The vertical singlet–triplet gap of 3-nitroaniline, by partitioning

3-Nitroaniline, C₆H₆N₂O₂, has the SMILES Nc1cccc([N+](=O)[O-])c1, whose order numbers its heavy atoms. It is held planar, with these (y, z) in Å: N1 (1.57, 2.09), C2 (0.59, 1.13), C3 (−0.78, 1.48), C4 (−1.77, 0.50), C5 (−1.44, −0.86), C6 (−0.08, −1.19), N7 (0.30, −2.61), O8 (1.50, −2.88), O9 (−0.60, −3.45), C10 (0.93, −0.24), H on N1 (2.54, 1.85), H on N1 (1.33, 3.07). The other hydrogens lie on the outer bisectors, with C–H = 1.09 Å. Ĥ is the Coulomb Hamiltonian of 8 of its 12 valence π electrons (64 electrons in all are frozen) in 8 orbitals: π₃² π₄² π₅² π₆² of Hartree–Fock (RHF) in 6-31G, and the 4 virtual π combinations closest to the STO-3G space. Its rounded integrals define a finite-basis problem, not the continuum one. Energies are in mEh, with totals counted from E(RHF) = −488.983 Eh. The Fock levels are π₃ −475 (41% on N1), π₄ −439 (51% on O9), π₅ −376 (27% each on C3 and C4), π₆ −312 (25% each on C5 and N1), π₇ 92 (31% on N7), π₈ 212 (33% on C4), π₉ 230 (25% on C6) and π₁₀ 431 (18% on C2). Percentages are uncertified weights of orbitals on atoms and, below, of vectors in excitations i → a of the RHF determinant (only the largest are listed). The active orbitals are then relaxed to minimize the mean energy of the two states below (CASSCF), and keep their names.

Bound G = E(triplet) − E(singlet) between the lowest states of each spin in these orbitals (labels in Cs), from growing sets of perturbatively selected configurations. Bounds are rounded outwards. Widths are taken from the printed bounds; other table entries, intermediate steps and diagnostics use unrounded values.

As an exception, the bounds on G come from the printed bounds on the two energies. The Ritz bound U is rounded up.

Each set starts from the heaviest configuration in its spin's lowest state, as found by an untimed diagonalization. The kept configurations give a Ritz bound U, with residual r. Replacing Ĥ's block among the others by anything smaller gives a lower bound, as a small Schur complement. Two choices are a flat floor q, and a scaled diagonal U + κ(D − U), with D each configuration's mean energy. The best q and κ are found from that whole block, and proved by Cholesky factorizations. For small r, the scaled bound is usually about U − e₂/κ, where e₂ = Σr²/(D − U) is the second-order correction.

The singlet (1764 ¹A′ states) starts from RHF's occupations. Its largest second-order terms are 25.3 (π₄² → π₇²), 7.76 (π₅ π₆ → π₈ π₉) and 7.33 (π₄² → π₇ π₉). With a residual norm of 250.25 and q = 103, the flat bound is 53.63 − √(49.37² + 250.25²) ≈ −201.5.
kept | ms | U | ‖r‖ | q | flat bound | e₂ | κ | scaled bound | state that limits κ
1 | 1700 | 4.3 | 250 | 103 | −201.5 | 86.5 | 0.22 | −177.0 | 24% π₆ → π₇
6 | 1900 | −41.6 | 188 | 104 | −173.7 | 40.0 | 0.28 | −142.5 | 20% π₆ → π₇
28 | 1600 | −66.2 | 146 | 119 | −167.2 | 19.9 | 0.33 | −126.9 | 13% π₄ π₅ → π₇²
107 | 1400 | −84.7 | 86.4 | 229 | −115.6 | 5.04 | 0.42 | −98.9 | 52% π₄ π₆ → π₇ π₈
313 | 1800 | −90.0 | 42.2 | 275 | −96.4 | 1.02 | 0.48 | −92.4 | 44% π₄ π₆ → π₇ π₈
794 | 2900 | −91.12 | 14.4 | 419 | −91.60 | 0.101 | 0.60 | −91.31 | 12% π₄ π₆² → π₇ π₉ π₁₀
With 313 kept, the scaled bound is 1.2 under the uncertified −91.239, and the flat one 5.2. Plain U − e₂ is no bound: with 1 kept it gives −82.2, above that −91.239.

The triplet (2352 ³A′ states) starts from π₄ → π₇. Left outside is a state that is 24% π₆ → π₇, too low for a useful κ. With a residual norm of 230.66 and q = 61, the flat bound is 89.03 − √(28.03² + 230.66²) ≈ −143.4.
kept | ms | U | ‖r‖ | q | flat bound | e₂ | κ | scaled bound | state that limits κ
1 | 2300 | 117.1 | 231 | 61 | −143.4 | – | – | – | 24% π₆ → π₇
15 | 2500 | 75.1 | 190 | 71 | −119.3 | – | – | – | 27% π₆ → π₈
41 | 4400 | 52.9 | 155 | 85 | −98.8 | 25.9 | 0.11 | −67.1 | 56% π₆ → π₈
133 | 3900 | 31.2 | 103 | 86 | −92.3 | 9.51 | 0.17 | −51.4 | 52% π₆ → π₈
402 | 3300 | 22.6 | 56.6 | 96 | −113.5 | 2.32 | 0.22 | −57.7 | 53% π₆ → π₈
1059 | 6600 | 19.96 | 17.6 | 379 | 1.79 | 0.191 | 0.53 | 19.54 | 8.5% π₃ π₆ → π₈²
With 402 kept, the scaled bound is 77 under the uncertified 19.748, and the flat one 130. Plain U − e₂ is no bound: with 41 kept it gives 27.0, above that 19.748. Ignoring the signs outside the kept 402, as Gershgorin's discs do, would cut κ from 0.22 to −1.25.

Row by row, with the better lower bound, G lies in [−147.7, 294.1], [−77.7, 217.6], [−0.9, 179.8], [33.3, 130.1], [32.3, 115.0] and [110.66, 111.27]. The last is [3.011, 3.028] eV, with a width of 0.55% of the uncertified |G| = 111.0 mEh. In this space the singlet is lower, as row 4 is the first to show.